Is there a complete gap above band 4 of a square lattice with plane group p4gm?

An atom in the infinite continuum has H = −∇² + V with

V = 12 (sin 2x sin y − sin x sin 2y) − 5 (sin 4x sin y − sin x sin 4y).

Lengths are in units of a/2π and energies of (2πħ/a)²/2m, for a square of side a. Reciprocal vectors G = (h, j) have integer entries, and |G|² = h² + j². Bound Δ = min E₅(k) − max E₄(k), over the whole Brillouin zone of the primitive cell.

Bounds are rounded outwards (lower ones down, upper ones up), and squared distances are rounded up. Percentages and bounds on Δ come from the printed numbers, unless marked “before rounding” or “by slope”.

Term by term V ≥ −(12×2 + 5×2) = −34, and subdividing the cell proves V ≥ v = −25.8.

Symmetry and time reversal leave 1/8 of the zone, a triangle with corners Γ = (0, 0), X = (1/2, 0) and M = (1/2, 1/2), where |k|² ≤ 1/2. Plane waves up to a cutoff give upper bounds. On the rest H(k) ≥ d(G) = (|G| − |k|max)² − 25.8. If every d exceeds −1.8, subtracting Σ V|G⟩⟨G|V/(d + 1.8) over them (Schur) gives a lower matrix, whose levels below −1.8 are lower bounds at every k. Where a coarse search puts the edges, the two matrices give:

G² up to | waves | least d | E₄ at M | E₅ at Γ
2 | 9 | (√4 − 0.707)² − 25.8 ≈ −24.1 | ≤ 0.6, no lower bound | ≤ 1.1, no lower bound
5 | 21 | (√8 − 0.707)² − 25.8 ≈ −21.3 | ≤ −5.0, no lower bound | ≤ 1.1, no lower bound
13 | 45 | (√16 − 0.707)² − 25.8 ≈ −15.0 | ≤ −9.3, no lower bound | ≤ −0.3, no lower bound
29 | 97 | (√32 − 0.707)² − 25.8 ≈ −1.3 | [−58.0, −11.9] | [−22.0, −1.6]
53 | 177 | (√58 − 0.707)² − 25.8 ≈ 21.9 | [−12.451, −12.384] | [−2.075, −2.013]
90 | 293 | (√97 − 0.707)² − 25.8 ≈ 57.8 | [−12.4196, −12.4178] | [−2.0450, −2.0434]

With 293 waves, the symmetry points and corners show that Δ ≤ −2 + 12.5 = 10.5:

k | levels for V = 0 | lower bands, roughly | E₄ | E₅
Γ | 0, 1 (×4) | −12.4, −12.4, −12.4 | [−12.5, −12.4] | [−2.1, −2.0]
X | 1/4 (×2), 5/4 (×4) | −12.4, −12.4, −12.4 | [−12.5, −12.4] | [−2.0, −1.9]
M | 1/2 (×4), 5/2 (×8) | −12.4, −12.4, −12.4 | [−12.5, −12.4] | [−2.0, −1.9]

In between, use that H(k) − |k|² is affine in k. Cut the domain into six cells and freeze the four lowest states of each centre. Their top Ritz value is at least E₄ and convex in k, so the corners prove E₄ ≤ −12.3:

corners | top Ritz value there
Γ, (1/4, 0), (1/4, 1/4) | −12.3, −12.4, −12.3
(1/4, 0), X, (1/4, 1/4) | −12.4, −12.3, −12.3
(1/4, 1/4), (3/8, 1/8), (1/2, 1/4) | −12.4, −12.4, −12.4
(1/4, 1/4), (1/2, 1/4), (3/8, 3/8) | −12.4, −12.4, −12.4
(3/8, 1/8), X, (1/2, 1/4) | −12.4, −12.4, −12.4
(3/8, 3/8), (1/2, 1/4), M | −12.4, −12.4, −12.4

For E₅, cut the domain afresh, and in each cell add to the lower matrix a large multiple of the projector on the centre's four lowest states. That has rank four, so the least eigenvalue μ is still at most E₅. For any point c, μ − |k − c|² is concave in k, so its least value at the corners bounds the whole cell. With rounded entries this gives E₅ ≥ −2.2:

corners | μ there | c | squared distance to c | least difference
Γ, (1/8, 0), (1/8, 1/8) | −2.1, −2.1, −2.1 | (0.06, 0.06) | 0.1, 0.1, 0.1 | −2.2
(1/8, 0), (1/4, 0), (1/8, 1/8) | −2.1, −2.1, −2.1 | (0.19, 0.06) | 0.1, 0.1, 0.1 | −2.2
(1/8, 1/8), (1/4, 0), (1/4, 1/4) | −2.1, −2.1, −2.1 | (0.25, 0.12) | 0.1, 0.1, 0.1 | −2.2
(1/4, 0), X, (1/4, 1/4) | −2.1, −2.1, −2.1 | (0.38, 0.12) | 0.1, 0.1, 0.1 | −2.2
(1/4, 1/4), X, (1/2, 1/4) | −2.1, −2.1, −2.0 | (0.38, 0.12) | 0.1, 0.1, 0.1 | −2.2
(1/4, 1/4), (1/2, 1/4), M | −2.1, −2.0, −2.0 | (0.27, 0.27) | 0.1, 0.1, 0.2 | −2.2

Conversely, E₄ ≥ −12.4194 at X and E₅ ≤ −2.0434 at Γ, so Δ ≤ 10.3760. The slack is the distance to that, as a share of its size. Now bisect the worst cell repeatedly, each half keeping its parent's bound if that is better. Here the corner values and distances aren't rounded. For comparison, the last column uses only that √(E + 25.8) has slope at most 1 in k, with at least as many cells.

cells | max E₄ ≤ | min E₅ ≥ | Δ ≥ | slack | time | Δ ≥, by slope
1 + 1 | −12.27 | −2.23 | 10.04 | 3.2% | 74 ms | 4.0
6 + 6 | −12.383 | −2.060 | 10.323 | 0.51% | 0.5 s | 7.2
24 + 24 | −12.409 | −2.046 | 10.363 | 0.13% | 2.0 s | 8.8
100 + 24 | −12.4158 | −2.0452 | 10.3706 | 0.052% | 3.6 s | 9.6

So 10.3706 ≤ Δ ≤ 10.3760, and the gap is complete. Before rounding, the cutoff's uncertainty in the two levels behind the upper bound makes up 57% of this interval. Discarding the cells whose bounds rule them out puts the minimum within 0.26 of Γ, up to symmetry.

The same proof at other depths gives:

V scaled by | max E₄ | min E₅ | Δ
0.25 | [−0.7, −0.6] | [0.9, 1.0] | [1.5, 1.7]
0.5 | [−4.1, −4.0] | [0.6, 0.7] | [4.6, 4.8]
0.75 | [−8.1, −8.0] | [−0.2, −0.1] | [7.8, 8.0]
1 | [−12.4194, −12.4158] | [−2.0452, −2.0434] | [10.3706, 10.3760]